Cutting dibenz[a,h]anthracene into fragments: lower bounds in the Hubbard model

The molecule is C₂₂H₁₄, with the SMILES c1ccc2c(c1)ccc1cc3c(ccc4ccccc43)cc12. Its 22 carbons, numbered in that order, have one π orbital each, and the 26 bonds are 1–2–3–4–5–6, 7–8–…–20, 21–22, 1–6, 4–22, 5–7, 9–22, 11–20, 12–21 and 15–20. The Hamiltonian is H = −t Σ hᵢⱼ + U Σ nᵢ↑nᵢ↓, where hᵢⱼ = Σσ (c†ᵢσ cⱼσ + h.c.) hops along a bond. Here t = 1 and U = 8, so energies are in units of t.

We bound E₀, the lowest energy of this finite lattice model with 22 π electrons, using interacting pieces of at most six atoms.

Bounds are rounded outwards (lower ones down, upper ones up, after a tiny safety margin that can shift even round values). Gaps and percentages come from the printed numbers.

From above, the best determinant found, which breaks spin symmetry with |n↑ − n↓| up to 0.94, gives −6.357 and a matrix-product state of bond dimension 300 gives E₀ ≤ −8.185, with a hopping energy of −15.7. For a lower bound, put xᵢ = nᵢ − 1 and qᵢ = xᵢ²/2. Since Σxᵢ = 0, the on-site terms equal 8Σqᵢ. If H is cut into pieces, E₀ is at least the sum of their lowest eigenvalues, each taken over all electron numbers N and spins S (Anderson's bound).

Start with the hexagons. Each term is shared equally among those of the five pieces that contain it. Like pieces share a row.

piece | how many | N, S | energy ≥
−(h₁₂ + h₁₆ + h₂₃ + h₃₄ + h₅₆) − (1/2)h₄₅ + 8(q₁ + q₂ + q₃ + q₆) + 4(q₄ + q₅) | 2 | 6, 0 | −2.133
−(1/2)(h₄₅ + h₉,₂₂) − (h₄,₂₂ + h₅₇ + h₇₈ + h₈₉) + 4(q₄ + q₅ + q₉ + q₂₂) + 8(q₇ + q₈) | 2 | 6, 0 | −2.362
−(h₉,₁₀ + h₁₀,₁₁ + h₁₂,₂₁ + h₂₁,₂₂) − (1/2)(h₉,₂₂ + h₁₁,₁₂) + 4(q₉ + q₁₁ + q₁₂ + q₂₂) + 8(q₁₀ + q₂₁) | 1 | 6, 0 | −2.149

So E₀ ≥ −2×2.133 − 2×2.362 − 2.149 = −11.139. The pieces' ground states disagree: ⟨h₉,₂₂⟩ is 0.34 in {4, 5, 7, 8, 9, 22} but 0.60 in {9, 10, 11, 12, 21, 22} (the symmetry-averaged trial state has 0.57), and ⟨q₄⟩ is 0.052 in {1, 2, 3, 4, 5, 6} but 0.081 in {4, 5, 7, 8, 9, 22} (the trial state has 0.050). Moving a little of a term to the piece where it contributes the higher energy raises the sum.

The next table tunes the shares, then adds a free-electron piece that spans the whole graph (its minimum is −Σ|one-electron levels|), and then lets overlapping pieces trade terms Sᵢ·Sⱼ, xᵢxⱼ and longer hops that cancel in the sum.

pieces | how many | atoms in each | equal | tuned | free piece | trades | gap/hopping energy | seconds
bonds | 26 | 2 | −24.30 | −24.12 | −21.46 | −21.46 | 85% | 3.9
stars (an atom and its neighbours) | 22 | 3–4 | −13.49 | −10.53 | −10.53 | −10.48 | 15% | 4.9
connected triples | 38 | 3 | −15.06 | −12.60 | −12.60 | −12.56 | 28% | 6.3
hexagons | 5 | 6 | −11.14 | −11.00 | −11.00 | −10.97 | 18% | 7.2
connected sets of four | 64 | 4 | −14.51 | −10.12 | −10.12 | −9.76 | 10% | 58
bonds with all their neighbours | 26 | 4–6 | −12.77 | −9.57 | −9.57 | −9.29 | 7.0% | 53

For the bonds with all their neighbours, the three steps remove 70%, 0% and 6% of the equal shares' gap. The stars end above the hexagons, although the latter have up to six atoms.

Here is a whole certificate on the bonds with all their neighbours, with the shares from the column “tuned” rounded. Two pieces are left with no terms. Copies are images under the twofold symmetry of H. A piece's slack is its mean in the symmetry-averaged trial state less its bound.

piece | copies | N, S | energy ≥ | slack
−0.3h₁₂ − 0.5h₂₃ − 0.2h₃₄ + 0.4q₁ + 4.15q₂ + 3.2q₃ − 0.1q₄ | 2 | 3, 1/2 or 5, 1/2 | −0.394 | 0.044
−0.35h₁₂ − 0.15h₁₆ − 0.2h₂₃ + 2.5q₁ + 2.95q₂ + 0.2q₃ + 0.1q₆ | 2 | 4, 0 | −0.257 | 0.025
−0.35h₁₂ − 0.7h₁₆ − 0.3h₅₆ + 4.95q₁ + 0.55q₂ − 0.1q₅ + 4.9q₆ | 2 | 4, 0 | −0.533 | 0.058
−0.15h₁₆ − 0.1(h₄₅ + h₅₇) − 0.25h₅₆ + 0.15q₁ + 1.75q₅ + 2.2q₆ + 0.2q₇ | 2 | 5, 1/2 | −0.206 | 0.031
−0.3(h₂₃ + h₄₅) − 0.55h₃₄ − 0.25h₄,₂₂ + 0.35q₂ + 4.3(q₃ + q₄) + 0.2q₅ + 0.1q₂₂ | 2 | 5, 1/2 | −0.506 | 0.081
−0.05(h₃₄ + h₄,₂₂ + h₅₆ + h₅₇) − 0.1h₄₅ + 0.05(q₃ + q₆ + q₇) + 0.7q₄ + 0.65q₅ | 2 | 6, 0 | −0.120 | 0.024
−0.2(h₃₄ + h₄₅ + h₂₁,₂₂) − 0.35h₄,₂₂ − 0.15h₉,₂₂ + 0.25q₃ + 2.85q₄ + 0.1q₅ − 0.05q₉ + 0.4q₂₁ + 2.6q₂₂ | 2 | 5, 1/2 or 7, 1/2 | −0.402 | 0.081
−0.3h₄₅ − 0.4h₅₆ − 0.85h₅₇ − 0.5h₇₈ − 0.05q₄ + 5.4q₅ + 0.75q₆ + 7.15q₇ + 0.65q₈ | 2 | 4, 0 or 6, 0 | −0.745 | 0.112
0.1(q₉ + q₂₂) | 2 | 2, 0 or 2, 1 | −0.001 | 0.011
−0.35(h₄,₂₂ + h₉,₂₂) − 0.3h₁₂,₂₁ − 0.7h₂₁,₂₂ + 0.3q₄ + 0.25q₉ + 0.05q₁₂ + 5.05q₂₁ + 5.15q₂₂ | 2 | 5, 1/2 | −0.625 | 0.111
−0.5(h₇₈ + h₉,₁₀) − 0.9h₈₉ − 0.4h₉,₂₂ + 0.6q₇ + 7.2q₈ + 6.15q₉ + 1.05q₁₀ − 0.05q₂₂ | 2 | 5, 1/2 | −0.853 | 0.122
−0.1(h₈₉ + h₉,₂₂ + h₁₀,₁₁) − 0.2h₉,₁₀ + 0.15q₈ + 1.5(q₉ + q₁₀) + 0.1q₂₂ | 2 | 5, 1/2 | −0.182 | 0.031

So E₀ ≥ −2×0.394 − 2×0.257 − 2×0.533 − 2×0.206 − 2×0.506 − 2×0.120 − 2×0.402 − 2×0.745 − 2×0.001 − 2×0.625 − 2×0.853 − 2×0.182 = −9.648. The slacks of all copies add up to 1.462, which is this certificate's gap up to rounding, and 17% of that lies in the piece on {7, 8, 9, 10, 22} and its image. The best entry in the table of all the cuts gives −9.29 ≤ E₀ ≤ −8.185.